Width of the first band of the optical superlattice 1.5 cos 4x + 1.5 cos 6x

An atom on the infinite line has H = −d²/dx² + V with V = 1.5 cos 4x + 1.5 cos 6x, of period π, in recoil units. Bound the width of band 1, counting the lowest as 1.

Bounds are rounded outwards (lower ones down, upper ones up). Percentages, and bounds on the width for this V, come from the printed numbers.

V is even, so by Floquet theory gap n lies between the levels aₙ and bₙ that grow out of cos nx and sin nx. Band 1 runs from a₀ to min(a₁, b₁), and bounding all three as below shows that these are a₀ and a₁. Subdividing the period proves V ≥ v = −2.46, against −3 from the amplitudes alone.

a₀ is the lowest level among 1, cos 2x, cos 4x, …, where
V × 1 = 1.5 cos 4x + 1.5 cos 6x
V cos 2x = 0.75 cos 2x + 0.75 cos 4x + 0.75 cos 6x + 0.75 cos 8x
V cos 4x = 0.75 + 0.75 cos 2x + 0.75 cos 8x + 0.75 cos 10x
Twice the mean of f(H − E)g, for f and g up to cos 4x, is the matrix

  [−2E, 0, 1.5]
  [0, 4.75 − E, 0.75]
  [1.5, 0.75, 16 − E]

At E = −0.07 its pivots in Gaussian elimination (exact in sign) are 0.140, 4.82 and −0.118. As one is negative, min–max gives a₀ < −0.07. On the omitted waves H − E ≥ q² + v − E, where q ≥ 6 is the wave number. So the Schur complement is at least the matrix minus Σ uuᵀ/(q² + v − E), with u each wave's column of couplings. For the lower bound take E = −0.105:

omitted | u | denominator
cos 6x | (1.5, 0.75, 0) | 36 − 2.46 + 0.105 = 33.645
cos 8x | (0, 0.75, 0.75) | 64 − 2.46 + 0.105 = 61.645
cos 10x | (0, 0, 0.75) | 100 − 2.46 + 0.105 = 97.645

The entries that change are
(1, 1): 0.21 − 2.25/33.645 ≈ 0.14313
(1, 2): 0 − 1.125/33.645 ≈ −0.03344
(2, 2): 4.855 − 0.5625/33.645 − 0.5625/61.645 ≈ 4.82916
(2, 3): 0.75 − 0.5625/61.645 ≈ 0.74088
(3, 3): 16.105 − 0.5625/61.645 − 0.5625/97.645 ≈ 16.09011

The pivots become 0.143, 4.82 and 0.123. As none is negative, a₀ ≥ −0.105.

a₁ is the lowest level among cos x, cos 3x, cos 5x, …, where
V cos x = 0.75 cos 3x + 1.5 cos 5x + 0.75 cos 7x
V cos 3x = 0.75 cos x + 0.75 cos 3x + 0.75 cos 7x + 0.75 cos 9x
V cos 5x = 1.5 cos x + 0.75 cos 9x + 0.75 cos 11x
Up to cos 5x the matrix is

  [1 − E, 0.75, 1.5]
  [0.75, 9.75 − E, 0]
  [1.5, 0, 25 − E]

At E = 0.844 its pivots are 0.156, 5.30 and −0.0792. As one is negative, a₁ < 0.844. For the lower bound take E = 0.833:

omitted | u | denominator
cos 7x | (0.75, 0.75, 0) | 49 − 2.46 − 0.833 = 45.707
cos 9x | (0, 0.75, 0.75) | 81 − 2.46 − 0.833 = 77.707
cos 11x | (0, 0, 0.75) | 121 − 2.46 − 0.833 = 117.707

The entries that change are
(1, 1): 0.167 − 0.5625/45.707 ≈ 0.1546934
(1, 2): 0.75 − 0.5625/45.707 ≈ 0.7376934
(2, 2): 8.917 − 0.5625/45.707 − 0.5625/77.707 ≈ 8.8974546
(2, 3): 0 − 0.5625/77.707 ≈ −0.0072387
(3, 3): 24.167 − 0.5625/77.707 − 0.5625/117.707 ≈ 24.1549825

The pivots become 0.155, 5.38 and 0.0795. As none is negative, a₁ ≥ 0.833.

So 0.903 ≤ a₁ − a₀ ≤ 0.949. With other numbers of waves in each sector:

waves | a₀ | a₁ | uncertainty/width | time
1 | [−0.12, 0.01] | [0.78, 1.01] | 38% | 2 ms
2 | [−0.12, 0.01] | [0.82, 0.94] | 27% | 2 ms
3 | [−0.105, −0.070] | [0.833, 0.844] | 4.9% | 2 ms
4 | [−0.102173, −0.102091] | [0.83381, 0.83400] | 0.029% | 2 ms
5 | [−0.102172, −0.102114] | [0.833821, 0.833851] | 0.0094% | 3 ms
6 | [−0.1021698, −0.1021663] | [0.83382242, 0.83382300] | 0.00044% | 2 ms

The width therefore lies in [0.93598872, 0.93599280], about 94% of the free value 1 − 0.

A band's Wannier function is centred on x = 0 if its two edges have the same parity, and on π/2 otherwise (Kohn, Zak). Certified with up to 24 waves, and rounded outwards:

band | bottom | top | centre
1 | a₀ ≥ −0.103 | a₁ ≤ 0.834 | 0
2 | b₁ ≥ 0.909 | b₂ ≤ 3.179 | 0
3 | a₂ ≥ 4.675 | b₃ ≤ 8.309 | π/2

Changing one amplitude:

amplitude of cos 6x | width of band 1
−1.5 | [0.935, 0.936]
0 | [0.977, 0.978]
0.75 | [0.957, 0.958]
1.5 | [0.935, 0.936]
3 | [0.888, 0.889]
4.5 | [0.836, 0.837]